Two-electron density-matrix bounds for SeH at 2.5 Å, (7e, 5o)

The bond is stretched from 1.47 to 2.5 Å. H is the Coulomb Hamiltonian of 7 electrons in the 5 natural orbitals of a ²B₂ CASSCF/cc-pVDZ solution, with 14 inner orbitals (7 a₁, 1 a₂, 3 b₁, 3 b₂) kept full. This finite model is defined by its integrals in double precision, and its lower bounds say nothing about the continuum.

Orbitals (C2v labels; main atomic weights):
1 (b₁): Se 4pπ
2 (a₁): Se 4sσ
3 (a₁): σ; Se 4p 53%, H 1s 47%
4 (b₂): Se 4pπ
5 (a₁): σ*; H 1s 52%, Se 4p 48%

The determinant Φ with occupations |22210⟩ and unpaired spins up lies at −2400.2337 hartree. E is H's lowest doublet eigenvalue, in millihartree (mEh) from there, and −E will be called the correlation energy. How closely does each positivity condition bound E, and what does it forbid?

Energy bounds are rounded outwards (lower ones down, upper ones up). The gaps and percentages that follow come from the printed numbers, and are rounded up where marked ≤.

⟨H⟩ is linear in the one- and two-electron density matrices (the moments), so its minimum under conditions that every state obeys is a lower bound, here certified in interval arithmetic. The minimizing moments are called the optimum. With annihilators a, occupations n = a†a and their total N, ⟨B†B⟩ ≥ 0 for any linear combination B of monomials aa (D), a†a† (Q) or a†a (G). With S_z = S = 1/2, the sum rules are ⟨X(N↑ − 4)⟩ = ⟨X(N↓ − 3)⟩ = ⟨XS₊⟩ = 0 for X = 1 or a†a. They fix 6 ↑↑, 12 ↑↓ and 3 ↓↓ electron pairs, and 0, 2 and 1 hole pairs. The 165 distinct moments fill blocks of these sizes.
operators | A₁ | A₂ | B₁ | B₂
D, Q, ΔS_z = 0 | 11 | 2 | 6 | 6
D, Q, ΔS_z = ±1 | 3 | 1 | 3 | 3
G, ΔS_z = 0 | 22 | 4 | 12 | 12
G, ΔS_z = ±1 | 11 | 2 | 6 | 6

H couples Φ by V = 158 mEh to a function with occupations |22012⟩ that lies Δ = 275 above it, so those two alone reach about Δ/2 − √(V² + Δ²/4) = −72. Full CI (10 ²B₂ functions) gives a state Ψ with the leading weights |22210⟩ 0.7758, |22012⟩ 0.1615, |22111⟩ 0.0621, |20212⟩ 0.0003 and occupations 2.000, 1.999, 1.615, 1.000, 0.386. Ψ proves E ≤ −77.5865 and is numerically exact, so a lower bound's gap to that is its own slack.

In the ladder, Pauli caps each spin orbital at one electron. An eigenvalue is the least value of a condition's mean square over B with coefficients of norm 1, and the last column has those below −10⁻⁵ of the next two conditions, at each optimum.
conditions | E ≥ | gap | gap over −E | seconds | eigenvalues
D | −2055 | 1977.4135 | 2549% | 0.02 | Q −2.5, G −8.7
D+Pauli | −1153 | 1075.4135 | 1386% | 0.02 | Q −1.0, G −3.9
DQ | −78.664 | 1.0775 | 1.4% | 0.03 | G −0.011
DG | −90.82 | 13.2335 | 17% | 0.04 | Q −0.12
DQG | −77.5866 | 0.0001 | ≤ 0.00013% | 0.06 | –

D alone lets orbital 2 [Se 4sσ] hold 3.16 electrons, and Pauli closes 46% of the D gap.

The D+Pauli optimum violates Q, for example on orbitals 2 [Se 4sσ], 4 [Se 4pπ] and 5 [σ*]. Take B₁ = a†₂↑a†₄↑ and B₂ = a†₄↑a†₅↑.
rounded mean of | Ψ | D+Pauli
B₁†B₁ = (1−n₂↑)(1−n₄↑) = 1 − n₂↑ − n₄↑ + n₂↑n₄↑ | 0.000 | 0.372
B₂†B₂ = (1−n₄↑)(1−n₅↑) = 1 − n₄↑ − n₅↑ + n₄↑n₅↑ | 0.000 | 0.022
B₁†B₂ = (1 − n₄↑)a†₅↑a₂↑ | 0.000 | 1.058
In the last column the cross term's size exceeds the Cauchy–Schwarz limit √(0.372×0.022) = 0.090. For B = B₁ − B₂, ⟨B†B⟩ = 0.372 + 0.022 − 2×1.058 = −1.722, against 0.000 in Ψ. In all, Q closes 99.9% of the D+Pauli gap. Imposing this 2×2 block alone gives E ≥ −1149, or 0.4% of the gain from Q. All of Q on these 3 orbitals gives E ≥ −1094, or 5.5% of that gain.

The DQ optimum violates G, for example on orbitals 2 [Se 4sσ], 3 [σ], 4 [Se 4pπ] and 5 [σ*]. Take B₁ = a†₅↑a₄↑, B₂ = a†₃↓a₄↓ and B₃ = a†₂↓a₄↓.
rounded mean of | Ψ | DQ
B₁†B₁ = n₄↑(1−n₅↑) = n₄↑ − n₄↑n₅↑ | 0.786 | 0.782
B₂†B₂ = (1−n₃↓)n₄↓ = n₄↓ − n₃↓n₄↓ | 0.041 | 0.051
B₃†B₃ = (1−n₂↓)n₄↓ = n₄↓ − n₂↓n₄↓ | 0.000 | 0.002
B₁†B₂ = a†₄↑a₅↑a†₃↓a₄↓ = a†₃↓a†₄↑a₅↑a₄↓ | −0.179 | −0.190
B₁†B₃ = a†₄↑a₅↑a†₂↓a₄↓ = a†₂↓a†₄↑a₅↑a₄↓ | 0.008 | 0.021
B₂†B₃ = −n₄↓a†₂↓a₃↓ | −0.002 | 0.005
For B = B₁ + 3B₂ − 3B₃, the last column gives ⟨B†B⟩ = 0.782 + 9×0.051 + 9×0.002 − 6×0.190 − 6×0.021 − 18×0.005 = −0.097, against 0.069 in Ψ. In all, G closes 99.99% of the DQ gap. Imposing this 3×3 block alone gives E ≥ −78.503, or 15% of the gain from G. All of G on these 4 orbitals gives E ≥ −77.7717, or 83% of that gain.

The DG optimum violates Q, for example on orbitals 2 [Se 4sσ], 3 [σ] and 5 [σ*]. Take B₁ = a†₃↓a†₅↑ and B₂ = a†₂↑a†₂↓.
rounded mean of | Ψ | DG
B₁†B₁ = (1−n₃↓)(1−n₅↑) = 1 − n₃↓ − n₅↑ + n₃↓n₅↑ | 0.010 | 0.011
B₂†B₂ = (1−n₂↑)(1−n₂↓) = 1 − n₂↑ − n₂↓ + n₂↑n₂↓ | 0.000 | 0.009
B₁†B₂ = a₅↑a₃↓a†₂↑a†₂↓ = a†₂↑a†₂↓a₅↑a₃↓ | 0.002 | 0.051
For B = B₁ − B₂, the last column gives ⟨B†B⟩ = 0.011 + 0.009 − 2×0.051 = −0.082, against 0.006 in Ψ. In all, Q closes 99.999% of the DG gap. Imposing this 2×2 block alone gives E ≥ −89.18, or 12% of the gain from Q. All of Q on these 3 orbitals gives E ≥ −83.87, or 53% of that gain.

The optima's moments, here and above, are uncertified. In this selection, n with no arrow counts both spins, and S is an orbital's spin.
rounded mean of | Ψ | DQG | DQ
n₁ | 2.000 | 2.000 | 1.998
n₂ | 1.999 | 1.999 | 1.997
n₃ | 1.615 | 1.615 | 1.610
n₄ | 1.000 | 1.000 | 1.005
n₅ | 0.386 | 0.386 | 0.390
a†₅↑a†₅↓a₃↓a₃↑ | −0.354 | −0.354 | −0.350
a†₅↑a†₅↓a₂↓a₂↑ | −0.015 | −0.015 | −0.026
a†₅↑a†₅↓a₁↓a₁↑ | −0.011 | −0.011 | −0.026
S₃·S₄ | −0.031 | −0.031 | −0.035
S₄·S₅ | −0.031 | −0.031 | −0.036

So −77.5866 ≤ E ≤ −77.5865.